At which order in the interaction does each density-matrix bound fail? Methyl azide (CH₃NNN), (8e, 8o)

The model geometry is Cs, with these bond lengths in Å: C–N1 1.43; N1–N2 1.22; N2–N3 1.13; C–H1, C–H2 1.10; C–H3 1.09. Angles: N1–N2–N3 180°, N2–N1–C 122°, H3–C–N1 108°, H1–C–N1 112°. Dihedrals: H1–C–N1–N2 −61°, N2–N1–C–H3 180°. H is the Coulomb Hamiltonian of 8 electrons in the 8 active orbitals of a ¹A′ CASSCF/cc-pVDZ solution, with 11 inner orbitals (9 a′, 2 a″) kept full. The orbitals listed are the canonical Hartree–Fock orbitals of this H. This finite model is defined by its integrals in double precision, and its lower bounds say nothing about the continuum.

Orbitals (Cs labels; main atomic weights):
1 (a′): σ(N2–N3); N3 2p 50%, N2 2p 30%
2 (a′): σ(C–H3); C 2p 45%, H3 1s 43%
3 (a′): π(N2–N3); N3 2p 48%, N2 2p 45%
4 (a″): π(N2–N3); N3 2p 63%, N2 2p 28%
5 (a′): π*(N2–N3); N3 2p 50%, N2 2p 40%
6 (a″): π*(N–N); N2 2p 42%, N3 2p 35%
7 (a′): σ*(C–H3); H3 1s 54%, C 2p 28%
8 (a′): σ*(N2–N3); N3 2p 35%, N2 2s 30%, N3 2s 16%

The determinant Φ with occupations |22220000⟩ lies at −202.8780 hartree. E is H's lowest singlet eigenvalue, in millihartree (mEh) from there, and −E will be called the correlation energy. Now let F be Φ's Fock operator and H(λ) = F + λ(H − F), with integrals again in double precision. E(λ) is its lowest singlet eigenvalue minus ⟨Φ|H(λ)|Φ⟩. How do the lower bounds on E(λ)/λ² depend on λ?

Energy bounds are rounded outwards (lower ones down, upper ones up). The gaps and percentages that follow come from the printed numbers.

⟨H⟩ is linear in the one- and two-electron density matrices (the moments), so its minimum under conditions that every state obeys is a lower bound, here certified in interval arithmetic. The minimizing moments are called the optimum. With annihilators a, occupations n = a†a and their total N, ⟨B†B⟩ ≥ 0 for any linear combination B of monomials aa (D), a†a† (Q) or a†a (G). For aaa (T1) or a†aa (T2), the three-electron terms cancel in ⟨B†B + BB†⟩ ≥ 0. The moments are spin-invariant, and obey the sum rules ⟨X(N − 8)⟩ = ⟨XS_z⟩ = 0 for X = 1 or a†a.

The orbital energies are −1103, −639, −574, −536, 285, 323, 724, 998 mEh. As λ → 0, E/λ² tends to the MP2 energy. In it, moving electrons i,j → a,b gives −c(x² + y² − xy)/Δ, with the repulsion integrals x = (i,a|j,b) and y = (i,b|j,a), the rise Δ in orbital energies, and c = 1, 2 or 4 orderings of the indices. The largest terms are:
3,4 → 5,6: (3,5|4,6) = −138 and (3,6|4,5) = −15, so −4×(138² + 15² − 138×15)/1718 = −40.0
1,3 → 5,8: (1,5|3,8) = −27 and (1,8|3,5) = −143, so −4×(27² + 143² − 27×143)/2960 = −23.4
1,4 → 6,8: (1,6|4,8) = 24 and (1,8|4,6) = 136, so −4×(24² + 136² − 24×136)/2960 = −21.4
3,3 → 5,5: (3,5|3,5) = 177, so −177²/1718 = −18.2
4,4 → 6,6: (4,6|4,6) = 165, so −165²/1718 = −15.8
2,2 → 7,7: (2,7|2,7) = 168, so −168²/2726 = −10.4
1,1 → 8,8: (1,8|1,8) = 180, so −180²/4202 = −7.7
From unrounded integrals, all terms add up to −139.79 (uncertified).

Bounds on E/λ², from above by the numerically exact full-CI state Ψ, with each gap as a share of that correlation energy. Pauli caps each spin orbital at one electron, and – was not solved.
λ | weight of Φ | upper | D+Pauli | DQ | DG | DQG | DQG+T1 | DQG+T1+T2
1/32 | 0.99994 | −139.750 | −63482 (45325%) | −697 (399%) | −144.16 (3.2%) | −140.425 (0.48%) | −139.992 (0.17%) | –
1/16 | 0.99975 | −139.719 | −32383 (23077%) | −685 (390%) | −144.18 (3.2%) | −140.418 (0.50%) | −139.974 (0.18%) | –
1/8 | 0.9990 | −139.6916 | −16835 (11952%) | −662 (374%) | −144.26 (3.3%) | −140.462 (0.55%) | −139.992 (0.22%) | −139.6947 (0.0022%)
1/4 | 0.9959 | −139.7788 | −9079 (6395%) | −658 (371%) | −144.67 (3.5%) | −140.783 (0.72%) | −140.254 (0.34%) | −139.7995 (0.015%)
1/2 | 0.9835 | −140.6575 | −5196 (3594%) | −701 (398%) | −146.48 (4.1%) | −142.448 (1.3%) | −141.763 (0.79%) | −140.7914 (0.095%)
1 | 0.925 | −146.681 | −3159 (2054%) | −865 (490%) | −155.43 (6.0%) | −151.46 (3.3%) | −150.04 (2.3%) | −147.470 (0.54%)
2 | 0.252 | −217.554 | −2237 (928%) | −1607 (639%) | −230.17 (5.8%) | −227.56 (4.6%) | −222.09 (2.1%) | −219.129 (0.72%)
−1/2 | 0.9835 | −141.4230 | −7339 (5089%) | −1016 (618%) | −146.40 (3.5%) | −143.228 (1.3%) | −142.810 (0.98%) | −141.5050 (0.058%)
−1 | 0.933 | −143.645 | −6423 (4371%) | −2312 (1510%) | −152.00 (5.8%) | −149.32 (4.0%) | −148.90 (3.7%) | −144.214 (0.40%)
seconds at λ = 1 | – | – | 0.1 | 0.1 | 0.2 | 0.3 | 0.6 | 4.4

If a gap in E goes as λᵖ, then doubling λ multiplies the gap in E/λ² by 2ᵖ⁻².
conditions | λ | p
D+Pauli | 1/32 to 1/16 | 2 + log₂(32243.281/63342.25) = 1.0
DQ | 1/32 to 1/16 | 2 + log₂(545.281/557.25) = 2.0
DG | 1/32 to 1/16 | 2 + log₂(4.461/4.41) = 2.0
DQG | 1/32 to 1/16 | 2 + log₂(0.699/0.675) = 2.1
DQG+T1 | 1/32 to 1/16 | 2 + log₂(0.255/0.242) = 2.1
DQG+T1+T2 | 1/8 to 1/4 | 2 + log₂(0.0207/0.0031) = 4.7
To judge by these couplings: D+Pauli fails already at first order; DQ, DG, DQG and DQG+T1 get the second-order (MP2) term wrong; DQG+T1+T2 has an error that falls much faster than λ².

An eigenvalue is the least value of a condition's mean square over B with coefficients of norm 1. These are uncertified, like the moments below (– if above −10⁻⁵).
λ | 1/8 | 1/4 | 1/2 | 1 | 2 | −1/2 | −1
G at the DQ optimum | −0.031 | −0.13 | −0.44 | −1.8 | −3.0 | −0.67 | −3.0
T1 at the DQG optimum | −0.00003 | −0.00014 | −0.0011 | −0.0033 | −0.032 | −0.00044 | −0.0016
T2 at the DQG optimum | −0.00004 | −0.00026 | −0.0018 | −0.0050 | −0.056 | −0.00062 | −0.0046

At λ = 1/4, the DQ optimum violates G, for example on orbitals 3, 4 [π(N2–N3)], 5 [π*(N2–N3)] and 6 [π*(N–N)]. Take B₁ = a†₆↑a₄↑, B₂ = a†₄↓a₆↓ and B₃ = a†₃↑a₅↑.
rounded mean of | Ψ | DQ
B₁†B₁ = n₄↑(1−n₆↑) = n₄↑ − n₄↑n₆↑ | 0.998 | 0.995
B₂†B₂ = (1−n₄↓)n₆↓ = n₆↓ − n₄↓n₆↓ | 0.001 | 0.005
B₃†B₃ = (1−n₃↑)n₅↑ = n₅↑ − n₃↑n₅↑ | 0.002 | 0.005
B₁†B₂ = a†₄↑a₆↑a†₄↓a₆↓ = a†₄↑a†₄↓a₆↓a₆↑ | −0.024 | −0.076
B₁†B₃ = a†₄↑a₆↑a†₃↑a₅↑ = a†₃↑a†₄↑a₆↑a₅↑ | 0.017 | 0.076
B₂†B₃ = a†₆↓a₄↓a†₃↑a₅↑ = −a†₃↑a†₆↓a₅↑a₄↓ | −0.001 | 0.000
For B = B₁ + 5B₂ − 5B₃, the last column gives ⟨B†B⟩ = 0.995 + 25×0.005 + 25×0.005 − 10×0.076 − 10×0.076 − 50×0.000 = −0.275, against 0.713 in Ψ.

At λ = 1/4, the DQG optimum violates T1, for example on orbitals 2 [σ(C–H3)], 4 [π(N2–N3)] and 6 [π*(N–N)]. Take B₁ = a₄↓a₄↑a₂↑ and B₂ = a₆↓a₆↑a₂↑ (braces are anticommutators).
rounded mean of | Ψ | DQG
{B₁†, B₁} = n₂↑n₄↑n₄↓ + (1−n₂↑)(1−n₄↑)(1−n₄↓) = 1 − n₂↑ − n₄↑ − n₄↓ + n₂↑n₄↑ + n₂↑n₄↓ + n₄↑n₄↓ | 0.99727 | 0.99762
{B₂†, B₂} = n₂↑n₆↑n₆↓ + (1−n₂↑)(1−n₆↑)(1−n₆↓) | 0.00090 | 0.00050
{B₁†, B₂} = [n₂↑ + (1−n₂↑)]a†₄↑a†₄↓a₆↓a₆↑ = a†₄↑a†₄↓a₆↓a₆↑ | −0.02445 | −0.02412
In the last column the cross term's size exceeds the Cauchy–Schwarz limit √(0.99762×0.00050) = 0.02233. For B = B₁ + 34B₂, ⟨B†B + BB†⟩ = 0.99762 + 1156×0.00050 − 68×0.02412 = −0.06454, against 0.37507 in Ψ.

At λ = 2, the DQ optimum violates G, for example on orbitals 3 [π(N2–N3)] and 6 [π*(N–N)]. For B = a†₃↑a₆↓, B†B = (1−n₃↑)n₆↓ = n₆↓ − n₃↑n₆↓ has the mean 0.102 in Ψ, but −1.449 in that optimum.

At λ = 2, the DQG optimum violates T1, for example on orbitals 1 [σ(N2–N3)], 2 [σ(C–H3)], 3 [π(N2–N3)], 7 [σ*(C–H3)] and 8 [σ*(N2–N3)]. Take B₁ = a₈↓a₇↑a₂↑ and B₂ = a₈↓a₃↑a₁↑.
rounded mean of | Ψ | DQG
{B₁†, B₁} = n₂↑n₇↑n₈↓ + (1−n₂↑)(1−n₇↑)(1−n₈↓) = 1 − n₂↑ − n₇↑ − n₈↓ + n₂↑n₇↑ + n₂↑n₈↓ + n₇↑n₈↓ | 0.001 | 0.002
{B₂†, B₂} = n₁↑n₃↑n₈↓ + (1−n₁↑)(1−n₃↑)(1−n₈↓) | 0.017 | −0.003
{B₁†, B₂} = [n₈↓ + (1−n₈↓)]a†₂↑a†₇↑a₃↑a₁↑ = a†₂↑a†₇↑a₃↑a₁↑ | 0.000 | 0.012
The last column's −0.003 for B₂ is already impossible, and the cross term makes it worse. For B = B₁ − B₂, ⟨B†B + BB†⟩ = 0.002 − 0.003 − 2×0.012 = −0.025, against 0.018 in Ψ.

At λ = −1, the DG optimum violates Q, for example on orbitals 3 [π(N2–N3)] and 5 [π*(N2–N3)]. Take B₁ = a†₅↑a†₅↓ and B₂ = a†₃↑a†₃↓.
rounded mean of | Ψ | DG
B₁†B₁ = (1−n₅↑)(1−n₅↓) = 1 − n₅↑ − n₅↓ + n₅↑n₅↓ | 0.9550 | 0.9519
B₂†B₂ = (1−n₃↑)(1−n₃↓) = 1 − n₃↑ − n₃↓ + n₃↑n₃↓ | 0.0096 | 0.0108
B₁†B₂ = a₅↓a₅↑a†₃↑a†₃↓ = a†₃↑a†₃↓a₅↓a₅↑ | 0.0943 | 0.1061
In the last column the cross term's size exceeds the Cauchy–Schwarz limit √(0.9519×0.0108) = 0.1014. For B = B₁ − 8B₂, ⟨B†B⟩ = 0.9519 + 64×0.0108 − 16×0.1061 = −0.0545, against 0.0606 in Ψ.

The DQ gap is 82 times the DG gap with repulsion (λ = 1), and 260 times it with attraction (λ = −1).